The head of the 3 ← 0 band of ¹¹⁵In²⁹Si

For the ⁴Σ⁻ state of ¹¹⁵In²⁹Si, with electron spin ignored, let ρ = r/(2.608 Å) > 0 be the scaled bond length and z = 1 − 1/ρ. At rotational quantum number J, in cm⁻¹,

H_J = 0.1071(−d²/dρ² + J(J + 1)/ρ²) + V, V = 162300z² − 180000z³ − 97000z⁴ − 507000z⁵ + 5900000z⁶.

The constant B = 0.1071 belongs to the reduced mass 23.141 u. V was fitted to CCSD(T)/def2-TZVPP energies from 2.36 to 3.07 Å (rms error 0.8 cm⁻¹ about its unrounded minimum) and made to keep a single well outside that range; the rounded numbers define H_J.

Its eigenvalues are E(v, J), v = 0, 1, …. The R branch has lines R(J) = E(3, J + 1) − E(0, J). Find a J at which they stop rising and turn back, and prove it. All claims are about this model, not about experiment.

Bounds, including derived ones, are rounded outwards (lower ones down, upper ones up). Widths come from the rounded bounds, not all of which are printed.

An uncertified grid solution has rotational constants B₀ = 0.106824 and B₃ = 0.105151. With m = J + 1 the lines are then near 779.00 + 0.211975m − 0.001673m², highest at J ≈ 62.4. The centrifugal term −4Dm³, with D = 0.1071²/162300 = 7.07×10⁻⁸, moves this to 61.4, and the grid's own lines peak at J = 61. A proof needs opposite signs for

R(61) − R(60) = E(3, 62) − E(3, 61) − E(0, 61) + E(0, 60),
R(62) − R(61) = E(3, 63) − E(3, 62) − E(0, 62) + E(0, 61).

Upper bounds alone decide neither. Sharp lower bounds up to v = 3 need a rough one on v = 4. Sturm's theorem gives V ≥ 126000z² on z < 1. This Kratzer potential has the exact levels 126000·(1 − g/n²), with g = 126000/0.1071 = 1176470.59 and n = v + ½ + √(g + (J + ½)²). Hence E(4, 60) ≥ 1425 (n = 1090.838271), E(4, 61) ≥ 1437.8 (n = 1090.894421), E(4, 62) ≥ 1450.8 (n = 1090.951489) and E(4, 63) ≥ 1464 (n = 1091.009475).

At J = 62, the 4 functions ρ^(1217.5 + k) exp(−1207ρ), k = 0, 1, 2, 3, have Ritz values θ = 547.7706, 807.3328, 1064.9227, 1320.5884, rounded up. The residuals (H − θᵢ)φᵢ of the Ritz vectors have the Gram matrix

G ≈ [1.47032, −8.85104, 0.554271, 0.697374; −8.85104, 54.1429, −13.2313, 4.81829; 0.554271, −13.2313, 139.365, −35.7808; 0.697374, 4.81829, −35.7808, 273.459].

The distances to 1450.8 are d = 903.029, 643.467, 385.877, 130.212. Lehmann's lower bounds are the eigenvalues of the matrix form of Temple's formula,

θᵢδᵢⱼ − Gᵢⱼ/√(dᵢdⱼ) ≈ [547.7689, 0.0116, −0.0009, −0.0020; 0.0116, 807.2486, 0.0266, −0.0166; −0.0009, 0.0266, 1064.5615, 0.1596; −0.0020, −0.0166, 0.1596, 1318.4882],

namely E(0, 62) ≥ 547.7689, E(1, 62) ≥ 807.2485, E(2, 62) ≥ 1064.5613 and E(3, 62) ≥ 1318.4883.

The table's first two rows take their upper bounds from ρ^1217.5 to ρ^1220.5, times exp(−1207ρ), and each later row adds one power at either end. Widths of enclosures are relative to 2B = 0.2142, the spacing of lines near the band's origin. Bounds that are not printed are kept to 7 decimals. Lehmann's times leave out optimizing the Kratzer potential and the exponents.

lower bounds | width of E(0, 62) | width of E(3, 62) | R(61) − R(60) | R(62) − R(61) | time
Kratzer | 7140% | 45900% | [−114, 114] | [−114, 114] | 300 ms
Lehmann, 4 functions | 0.79% | 980% | [−2.2, 2.2] | [−2.2, 2.2] | 20 ms
Lehmann, 6 functions | 0.0019% | 961% | [−2.1, 2.1] | [−2.1, 2.1] | 30 ms
Lehmann, 8 functions | 4.7×10⁻⁵% | 1.4% | [−0.0003, 0.0059] | [−0.0037, 0.0024] | 30 ms
Lehmann, 10 functions | 4.7×10⁻⁵% | 0.021% | [0.002754, 0.002842] | [−0.000714, −0.000615] | 40 ms
Lehmann, 12 functions | 4.7×10⁻⁵% | 0.00098% | [0.0027980, 0.0028025] | [−0.0006645, −0.0006600] | 50 ms

Both signs are first decided with 10 functions. The last row gives

J | E(0, J) | E(3, J + 1) | R(J)
60 | [521.6222447, 521.6222448] | [1307.2644025, 1307.2644047] | [785.6421577, 785.6421600]
61 | [534.5904743, 534.5904744] | [1320.2354324, 1320.2354345] | [785.6449580, 785.6449602]
62 | [547.7691376, 547.7691377] | [1333.4134334, 1333.4134356] | [785.6442957, 785.6442980]

So the R branch of ¹¹⁵In²⁹Si turns back at J = 61, about 6.64 cm⁻¹ above the band's origin. The rigid estimate 62.4 is 1 line too late, and the corrected one, 61.4, names the right line.

Gaps and ratios use the printed bounds unless stated. Intermediate decimals and uncertified values are each rounded from full precision.